Where Temple's bound loses for ¹Σ⁺, ³Σ⁺ and ³Π in LiHeH⁴⁺ (line with spacings R and 3R/2, R = 1.25 bohr)

Two electrons move in the continuum around fixed nuclei: He, Li and H lie on a line in that order, with spacings R and 3R/2, where R = 1.25. In atomic units Ĥ = h₁ + h₂ + 1/r₁₂, with h = −∇²/2 − 2/r_He − 3/r_Li − 1/r_H. Energies omit the nuclear repulsion, 6/1.25 + 3/1.875 + 2/3.125 = 7.04. The point group is C∞v, of whose rotations about the z axis only multiples of 45° are used to sort the states. In each of the sectors ¹Σ⁺ (totally symmetric), ³Σ⁺ and ³Π (transforming like x), the levels are E₀ ≤ E₁ ≤ …, with each multiplet counted once. How is a trial function's residual spread over kinetic energy, and what does weighting it gain?

Bounds are rounded outwards (lower ones and ρ down, upper ones up), and gaps and percentages come from the printed numbers. Gaps, w and w·m are rounded up, and shares of ‖r‖² down.

Certified lower bounds on the levels of h include −6.690 (1σ), −4.391 (2σ), −2.839 (1π), −2.821 (3σ), −2.152 (4σ), −1.856 (2π) and −1.502 (3π). Their sums bound the levels of Ĥ, as the repulsion is positive. Bazley's projection, 1/r₁₂ ≥ (Q r₁₂ Q)⁻¹ with Q spanned by the pairs of 38 orbitals, restores part of it:

sector | some low configurations without repulsion | Bazley's E₀ ≥ | Bazley's E₁ ≥
¹Σ⁺ | (1σ)² −13.380, 1σ 2σ −11.081, 1σ 3σ −9.511 | −11.855 | −10.079
³Σ⁺ | 1σ 2σ −11.081, 1σ 3σ −9.511, 1σ 4σ −8.842 | −10.310 | −8.899
³Π | 1σ 1π −9.529, 1σ 2π −8.546, 1σ 3π −8.192 | −8.790 | −8.034

For a normalized ψ of K symmetrized correlated Gaussians, λ = ⟨Ĥ⟩ is an upper bound and r = (Ĥ − λ)ψ is the residual. If λ < ρ ≤ E₁, then (Ĥ − E₀)(Ĥ − ρ) ≥ 0, which gives Temple's E₀ ≥ λ − ‖r‖²/(ρ − λ). Even with half its kinetic energy, h is certified to stay above −12.1. So with T the electrons' kinetic energy and any s > 0, Ĥ + c ≥ (T + s)/2 for c = 24.2 + s/2. Dividing the product by Ĥ + c discounts the residual's short wavelengths, and gives the weighted bound E₀ ≥ λ − μ(ρ + c)/(ρ − λ) for a certified μ ≥ 2⟨r|(T + s)⁻¹|r⟩. Both norms are rounded up far enough to cover the rounding of λ.

Both norms come from m(t) = ⟨r|exp(−tT)|r⟩, in which kinetic energies above about 1/t are damped: ‖r‖² = m(0), and μ must be at least 2∫exp(−st)m(t)dt over t > 0. That integrand is convex, so trapezoids overestimate it, and any μ ≥ Σ w·m will do. The weight w is exp(−st) times the lengths of the intervals beside t, with 2/s for the unbounded one. Each sector's first table has m for several bases, and that sum for the largest, all rounded up. Its second compares some smaller bases' gaps with their error, estimated by the height δ of their λ above the best one.

¹Σ⁺ has ρ = −10.079, s = 5 and c = 26.7:

t | m, K = 16 | m, K = 64 | m, K = 256 | w | w·m
0 | 8.93 | 2.04 | 0.315 | 1.00×10⁻⁶ | 3.15×10⁻⁷
1×10⁻⁶ | not computed | not computed | 0.0103 | 5.00×10⁻⁶ | 5.15×10⁻⁸
5×10⁻⁶ | not computed | not computed | 0.00303 | 1.90×10⁻⁵ | 5.76×10⁻⁸
2×10⁻⁵ | not computed | 0.210 | 0.00123 | 9.50×10⁻⁵ | 1.17×10⁻⁷
0.0001 | 2.64 | 0.0652 | 0.000429 | 0.000480 | 2.06×10⁻⁷
0.0005 | 1.09 | 0.0181 | 0.000152 | 0.00190 | 2.89×10⁻⁷
0.002 | 0.436 | 0.00601 | 5.42×10⁻⁵ | 0.00941 | 5.11×10⁻⁷
0.01 | 0.101 | 0.00149 | 1.29×10⁻⁵ | 0.0457 | 5.90×10⁻⁷
0.05 | 0.0199 | 0.000266 | 1.62×10⁻⁶ | 0.148 | 2.40×10⁻⁷
0.2 | 0.00300 | 3.40×10⁻⁵ | 1.39×10⁻⁷ | 0.203 | 2.83×10⁻⁸

The sum is at most 2.41×10⁻⁶. With μ = 2.41×10⁻⁶ and λ = −11.7382741 the gap is 2.41×10⁻⁶·16.621/1.6592741 ≤ 0.0000242, against Temple's 0.315/1.6592741 ≤ 0.190. So E₀ ∈ [−11.7382983, −11.7382741].

K | λ | δ | ‖r‖² | μ | Temple gap/δ | weighted gap/δ
2 | −11.424 | 0.314 | 35.7 | 0.481 | 85 | 19
4 | −11.610 | 0.128 | 25.8 | 0.214 | 132 | 18
8 | −11.704 | 0.0343 | 17.5 | 0.0742 | 314 | 22
32 | −11.7372 | 0.00107 | 4.32 | 0.00234 | 2435 | 22
64 | −11.73816 | 0.000114 | 2.04 | 0.000299 | 10785 | 26

³Σ⁺ has ρ = −8.899, s = 5 and c = 26.7:

t | m, K = 16 | m, K = 64 | m, K = 256 | w | w·m
0 | 9.08 | 1.87 | 0.300 | 1.00×10⁻⁶ | 3.00×10⁻⁷
1×10⁻⁶ | not computed | not computed | 0.0151 | 5.00×10⁻⁶ | 7.55×10⁻⁸
5×10⁻⁶ | not computed | not computed | 0.00455 | 1.90×10⁻⁵ | 8.65×10⁻⁸
2×10⁻⁵ | not computed | 0.206 | 0.00154 | 9.50×10⁻⁵ | 1.47×10⁻⁷
0.0001 | 3.37 | 0.0563 | 0.000537 | 0.000480 | 2.58×10⁻⁷
0.0005 | 1.23 | 0.0189 | 0.000222 | 0.00190 | 4.22×10⁻⁷
0.002 | 0.463 | 0.00666 | 9.46×10⁻⁵ | 0.00941 | 8.91×10⁻⁷
0.01 | 0.119 | 0.00180 | 2.47×10⁻⁵ | 0.0457 | 1.13×10⁻⁶
0.05 | 0.0219 | 0.000330 | 3.10×10⁻⁶ | 0.148 | 4.59×10⁻⁷
0.2 | 0.00316 | 3.77×10⁻⁵ | 2.88×10⁻⁷ | 0.203 | 5.85×10⁻⁸

The sum is at most 3.83×10⁻⁶. With μ = 3.83×10⁻⁶ and λ = −10.2961536 the gap is 3.83×10⁻⁶·17.801/1.3971536 ≤ 0.0000488, against Temple's 0.300/1.3971536 ≤ 0.215. So E₀ ∈ [−10.2962024, −10.2961536].

K | λ | δ | ‖r‖² | μ | Temple gap/δ | weighted gap/δ
2 | −9.865 | 0.431 | 30.5 | 0.638 | 73 | 27
4 | −10.168 | 0.128 | 22.5 | 0.201 | 139 | 22
8 | −10.255 | 0.0412 | 14.9 | 0.0696 | 267 | 22
32 | −10.2948 | 0.00135 | 4.97 | 0.00293 | 2638 | 28
64 | −10.29602 | 0.000134 | 1.87 | 0.000323 | 9989 | 31

³Π has ρ = −8.034, s = 5 and c = 26.7 (its Gaussians also reach ³Φ, which Bazley's bound puts above −7.570):

t | m, K = 16 | m, K = 64 | m, K = 256 | w | w·m
0 | 5.73 | 1.46 | 0.487 | 5.00×10⁻⁶ | 2.44×10⁻⁶
5×10⁻⁶ | not computed | not computed | 0.0138 | 2.00×10⁻⁵ | 2.76×10⁻⁷
2×10⁻⁵ | not computed | 0.166 | 0.00548 | 9.50×10⁻⁵ | 5.21×10⁻⁷
0.0001 | 1.65 | 0.0607 | 0.00250 | 0.000480 | 1.20×10⁻⁶
0.0005 | 0.552 | 0.0199 | 0.00102 | 0.00190 | 1.94×10⁻⁶
0.002 | 0.241 | 0.00764 | 0.000457 | 0.00941 | 4.31×10⁻⁶
0.01 | 0.0686 | 0.00234 | 0.000149 | 0.0457 | 6.81×10⁻⁶
0.05 | 0.0182 | 0.000546 | 3.22×10⁻⁵ | 0.148 | 4.77×10⁻⁶
0.2 | 0.00332 | 8.58×10⁻⁵ | 4.45×10⁻⁶ | 0.203 | 9.04×10⁻⁷

The sum is at most 2.32×10⁻⁵. With μ = 2.32×10⁻⁵ and λ = −8.773840 the gap is 2.32×10⁻⁵·18.666/0.739840 ≤ 0.000586, against Temple's 0.487/0.739840 ≤ 0.659. So E₀ ∈ [−8.774426, −8.773840].

K | λ | δ | ‖r‖² | μ | Temple gap/δ | weighted gap/δ
2 | −8.544 | 0.230 | 22.2 | 0.339 | 189 | 54
4 | −8.680 | 0.0938 | 15.7 | 0.120 | 259 | 37
8 | −8.745 | 0.0288 | 10.6 | 0.0456 | 518 | 42

At most 2.72 m(t) of ‖r‖² can lie at kinetic energies T < 1/t, so the rest lies higher. That share is shown for the largest basis, using a lower bound on its ‖r‖². The table also gives the factors by which the error and the two norms fall as K grows, and the enclosure's width relative to the ionization energy (the ion's ground energy, from a separate trial function, less this level's upper bound: −6.688 + 11.738 = 5.050 for ¹Σ⁺, −6.688 + 10.296 = 3.608 for ³Σ⁺, −6.688 + 8.773 = 2.085 for ³Π).

sector | share of ‖r‖² | K | δ falls by | μ by | ‖r‖² by | width | seconds for the largest basis
¹Σ⁺ | 1 − 2.72·0.0103/0.314 ≥ 91% at T > 1000000 | 8 → 64 | 301 | 248 | 8.6 | 0.00048% | 49
³Σ⁺ | 1 − 2.72·0.0151/0.299 ≥ 86% at T > 1000000 | 8 → 64 | 307 | 215 | 8.0 | 0.0014% | 52
³Π | 1 − 2.72·0.0138/0.485 ≥ 92% at T > 200000 | 2 → 8 | 8.0 | 7.4 | 2.1 | 0.028% | 80